Cutting a 16-site piece of the square lattice into fragments: lower bounds in the extended Hubbard model

The sites, with one orbital each, lie on a square grid:

 1   2
 3   4   5
     6   7   8   9
        10  11  12  13
        14  15  16

The 21 nearest-neighbour bonds are 1–2, 3–4–5, 6–7–8–9, 10–11–12–13, 14–15–16, 1–3, 2–4, 4–6, 5–7, 7–10, 8–11, 9–12, 10–14, 11–15 and 12–16. The Hamiltonian is H = −t Σ hᵢⱼ + U Σ nᵢ↑nᵢ↓ + V Σ (nᵢ − 1)(nⱼ − 1), where hᵢⱼ = Σσ (c†ᵢσ cⱼσ + h.c.) hops along a bond. Here t = 1, U = 2 and V = 1 on the bonds, so energies are in units of t.

We bound E₀, the lowest energy of this finite lattice model with 10 electrons, using interacting pieces of at most six sites.

Bounds are rounded outwards (lower ones down, upper ones up, after a tiny safety margin that can shift even round values). Gaps and percentages come from the printed numbers.

From above, the best determinant found, which breaks spin symmetry with |n↑ − n↓| up to 0.54, gives −16.765 and a matrix-product state of bond dimension 200 gives E₀ ≤ −17.249, with a hopping energy of −17.8. For a lower bound, put xᵢ = nᵢ − 1 and qᵢ = xᵢ²/2. Since Σxᵢ = −6, the on-site terms equal 2Σqᵢ − 6, and any multiple μ(Σxᵢ + 6) can be subtracted. If H is cut into pieces, E₀ is at least the sum of their lowest eigenvalues, each taken over all electron numbers N and spins S (Anderson's bound).

Start with the bonds. Each term is shared equally among those of the 21 pieces that contain it. Here μ = −4.8, which leaves a constant of 22.8. Like pieces share a row.

piece | how many | N, S | energy ≥
−h₁₂ + q₁ + q₂ + 2.4(x₁ + x₂) + x₁x₂ | 2 | 1, 1/2 | −2.901
−h₂₄ + q₂ + 0.5q₄ + 2.4x₂ + 1.2x₄ + x₂x₄ | 8 | 1, 1/2 | −2.533
−h₇₈ + 0.5q₇ + (2/3)q₈ + 1.2x₇ + 1.6x₈ + x₇x₈ | 5 | 2, 0 | −2.268
−h₈₉ + (2/3)q₈ + q₉ + 1.6x₈ + 2.4x₉ + x₈x₉ | 4 | 1, 1/2 | −2.633
−h₁₁,₁₂ + 0.5(q₁₁ + q₁₂) + 1.2(x₁₁ + x₁₂) + x₁₁x₁₂ | 1 | 2, 0 | −2.266
−h₁₂,₁₃ + 0.5q₁₂ + 2q₁₃ + 1.2x₁₂ + 4.8x₁₃ + x₁₂x₁₃ | 1 | 1, 1/2 | −4.116

So E₀ ≥ 22.8 − 2×2.901 − 8×2.533 − 5×2.268 − 4×2.633 − 2.266 − 4.116 = −31.520. The pieces' ground states disagree: ⟨q₁₂⟩ is 0.045 in {12, 13} but 0.281 in {11, 12} (the symmetry-averaged trial state has 0.259). Moving a little of a term to the piece where it contributes the higher energy raises the sum.

The next table tunes the shares, then adds a free-electron piece that spans the whole graph (its minimum is −Σ|one-electron levels|), and then lets overlapping pieces trade terms Sᵢ·Sⱼ, xᵢxⱼ and longer hops that cancel in the sum. Each entry has its own tuned μ. A piece that lies inside a larger one is dropped. A linking piece is a bond that those rings miss, with its neighbours if that makes at most six.

pieces | how many | sites in each | equal | tuned | free piece | trades | gap/hopping energy | seconds
bonds | 21 | 2 | −31.35 | −30.45 | −22.12 | −22.12 | 27% | 2.1
stars (a site and its neighbours) | 15 | 3–5 | −27.92 | −21.53 | −19.87 | −19.19 | 11% | 9.2
connected triples | 41 | 3 | −33.11 | −26.01 | −20.37 | −20.01 | 16% | 16
squares with linking pieces | 7 | 4–5 | −22.46 | −20.21 | −19.33 | −19.05 | 10% | 2.1
connected sets of four | 74 | 4 | −28.11 | −20.34 | −19.41 | −19.04 | 10% | 160
fused squares (joined in pairs where they share a bond) with linking pieces | 7 | 4–6 | −21.29 | −19.25 | −18.76 | −18.39 | 6.4% | 20

For the fused squares with linking pieces, the three steps remove 50%, 12% and 9% of the equal shares' gap.

Here is a whole certificate on the fused squares with linking pieces, with the shares from the column “tuned” rounded. Here μ = −2.15, which leaves a constant of 6.9. A piece's slack is its mean in the trial state less its bound.

piece | copies | N, S | energy ≥ | slack
−(h₁₂ + h₁₃ + h₂₄ + h₃₄) + 2(q₁ + q₂ + q₃) + 1.45q₄ + 2.15(x₁ + x₂ + x₃) + 0.95x₄ + x₁x₂ + x₁x₃ + x₂x₄ + x₃x₄ | 1 | 3, 1/2 | −5.133 | 0.346
−(h₄₅ + h₄₆ + h₅₇ + h₆₇) + 0.55q₄ + 2(q₅ + q₆) + 0.25q₇ + 1.2x₄ + 2.15(x₅ + x₆) + 1.4x₇ + x₄x₅ + x₄x₆ + x₅x₇ + x₆x₇ | 1 | 2, 0 | −5.545 | 0.415
−0.7h₇₈ − 0.5h₇,₁₀ − 0.65h₈₉ − 0.45h₈,₁₁ − 0.25h₉,₁₂ − 0.3h₁₀,₁₁ − 0.05h₁₁,₁₂ + q₇ + 1.8q₈ + 0.9q₉ + 0.25q₁₀ + 0.35q₁₁ + 0.15q₁₂ + 0.35x₇ + 1.35x₈ + 1.2x₉ + 0.25x₁₀ + 0.3x₁₁ + 0.2x₁₂ + 0.8x₇x₈ + 0.35x₇x₁₀ + 0.7x₈x₉ + 0.55x₈x₁₁ + 0.25x₉x₁₂ + 0.1x₁₀x₁₁ + 0.15x₁₁x₁₂ | 1 | 5, 1/2 | −3.186 | 0.433
−0.3(h₇₈ + h₈,₁₁ + h₁₀,₁₁) − 0.5(h₇,₁₀ + h₁₀,₁₄) − 0.2(h₁₁,₁₅ + h₁₄,₁₅) + 0.75q₇ + 0.15q₈ + 1.55q₁₀ + 0.4q₁₁ + 0.65q₁₄ + 0.25q₁₅ + 0.4(x₇ + x₁₅) + 0.3x₈ + 1.15x₁₀ + 0.6x₁₁ + 0.85x₁₄ + 0.2(x₇x₈ + x₈x₁₁ + x₁₁x₁₅) + 0.65x₇x₁₀ + 0.5(x₁₀x₁₁ + x₁₀x₁₄) + 0.25x₁₄x₁₅ | 1 | 4, 1 | −2.588 | 0.289
−0.35(h₈₉ + h₁₂,₁₆) − 0.25(h₈,₁₁ + h₁₁,₁₅ + h₁₅,₁₆) − 0.4h₉,₁₂ − 0.3h₁₁,₁₂ + 0.05(q₈ + q₁₅) + 0.85q₉ + 0.4q₁₁ + 0.35q₁₂ + 0.7q₁₆ + 0.5(x₈ + x₁₁) + 0.95x₉ + 0.4x₁₂ + 0.35x₁₅ + 0.75x₁₆ + 0.3(x₈x₉ + x₁₁x₁₂) + 0.25x₈x₁₁ + 0.35(x₉x₁₂ + x₁₂x₁₆) + 0.15x₁₁x₁₅ + 0.2x₁₅x₁₆ | 1 | 5, 1/2 | −2.767 | 0.176
−0.35h₉,₁₂ − 0.3(h₁₁,₁₂ + h₁₂,₁₆) − h₁₂,₁₃ + 0.25q₉ + 0.1q₁₁ + 1.45q₁₂ + 2q₁₃ + 0.2q₁₆ − 0.05x₁₁ + 1.1x₁₂ + 2.15x₁₃ + 0.05x₁₆ + 0.4x₉x₁₂ + 0.3x₁₁x₁₂ + x₁₂x₁₃ + 0.35x₁₂x₁₆ | 1 | 5, 1/2 | −2.649 | 0.221
−0.4h₁₀,₁₁ − 0.5h₁₀,₁₄ − 0.35(h₁₁,₁₂ + h₁₂,₁₆) − 0.55h₁₁,₁₅ − 0.8h₁₄,₁₅ − 0.75h₁₅,₁₆ + 0.2q₁₀ + 0.75q₁₁ + 0.05q₁₂ + 1.35q₁₄ + 1.7q₁₅ + 1.1q₁₆ + 0.75x₁₀ + 0.8x₁₁ + 0.45x₁₂ + 1.3x₁₄ + 1.4x₁₅ + 1.35x₁₆ + 0.4x₁₀x₁₁ + 0.5x₁₀x₁₄ + 0.25x₁₁x₁₂ + 0.65x₁₁x₁₅ + 0.3x₁₂x₁₆ + 0.75x₁₄x₁₅ + 0.8x₁₅x₁₆ | 1 | 4, 0 | −4.387 | 0.227

So E₀ ≥ 6.9 − 5.133 − 5.545 − 3.186 − 2.588 − 2.767 − 2.649 − 4.387 = −19.355. The slacks add up to 2.107, which is this certificate's gap up to rounding, and 21% of that lies in the piece on {7, 8, 9, 10, 11, 12}. The best entry in the table of all the cuts gives −18.39 ≤ E₀ ≤ −17.249.